Bazley's bounds for two particles on a sphere, with van der Waals repulsion

Two spin-½ fermions on the surface of a sphere in ℝ³ have H = −½(∇₁² + ∇₂²) + V, with V = 80/r⁶ along the chord r, for unit radius. E is the second level of symmetry ¹Fᵉ, whose states are functions of r times (ζ₁z₂ − ζ₂z₁)(ζ₁² − ζ₂²), with ζ = x + iy.

Bounds are rounded outwards (lower ones down, upper ones up). Gaps come from the printed numbers.

Write the state as f(r) times the free state with orbital momenta 1 and 3. On f, H = 7 + K + V, and means ⟨…⟩ have the weight r⁵(4 − r²)² on [0, 2]. Here Krᵏ = ¼k(k + 10) rᵏ − k(k + 4) rᵏ⁻², so Kr² = −12 + 6r². ⟨Krᵏ⟩ = 0 gives ⟨r²⟩ = 2, ⟨r⁴⟩ = 32/7, ⟨r⁶⟩ = 80/7, ⟨r⁸⟩ = 640/21 and ⟨r¹⁰⟩ = 256/3.

K has eigenfunctions f₀ = 1 and f₁ = 1 − (1/2)r², at 0 and 6, and ⟨f₁²⟩ = ⟨1 − r² + (1/4)r⁴⟩ = 1 − 2 + 8/7 = 1/7. If P projects on the first n, Schwarz's inequality gives Bazley's V ≥ P(PV⁻¹P)⁻¹P. K plus this smaller operator is an n × n matrix with all other levels untouched, so its levels are lower bounds. V⁻¹ = r⁶/80 needs
⟨f₀|r⁶|f₀⟩ = ⟨r⁶⟩ = 80/7
⟨f₀|r⁶|f₁⟩ = ⟨r⁶ − (1/2)r⁸⟩ = 80/7 − 320/21 = −80/21
⟨f₁|r⁶|f₁⟩ = ⟨r⁶ − r⁸ + (1/4)r¹⁰⟩ = 80/7 − 640/21 + 64/3 = 16/7.
Normalized, V⁻¹ ≈ [[0.1429, −0.1260], [−0.1260, 0.2000]], which is inverted before rounding.
For n = 2, inverting and adding K gives [[15.750, 9.922], [9.922, 17.250]], with second eigenvalue 16.5 + √(0.75² + 9.922²) ≈ 26.450. Merging all its eigenvalues, 6.550 and 26.450, with the untouched 14, 24, … leaves E − 7 ≥ 14.000.

Against the weight's r⁵, ⟨r⁻⁶⟩ diverges, so first-order theory gives no upper bound. Here are the bounds on E − 7, with gaps relative to V's shift of this level, about 12.9.
n | lower | below the final upper bound
2 | 14.000 | 38%
3 | 17.502 | 11%
4 | 18.884 | 0.37%
8 | 18.93178 | 0.0034%
16 | 18.93222044 | 2.0×10⁻⁶%
32 | 18.93222069243 | 4.6×10⁻⁹%
Inner projections and Rayleigh–Ritz on 24 powers of r, odd ones included and the trial ones starting at r (0.27 s), give 18.93222069201 ≤ E − 7 ≤ 18.93222069302. Altogether 25.93222069243 ≤ E ≤ 25.93222069302.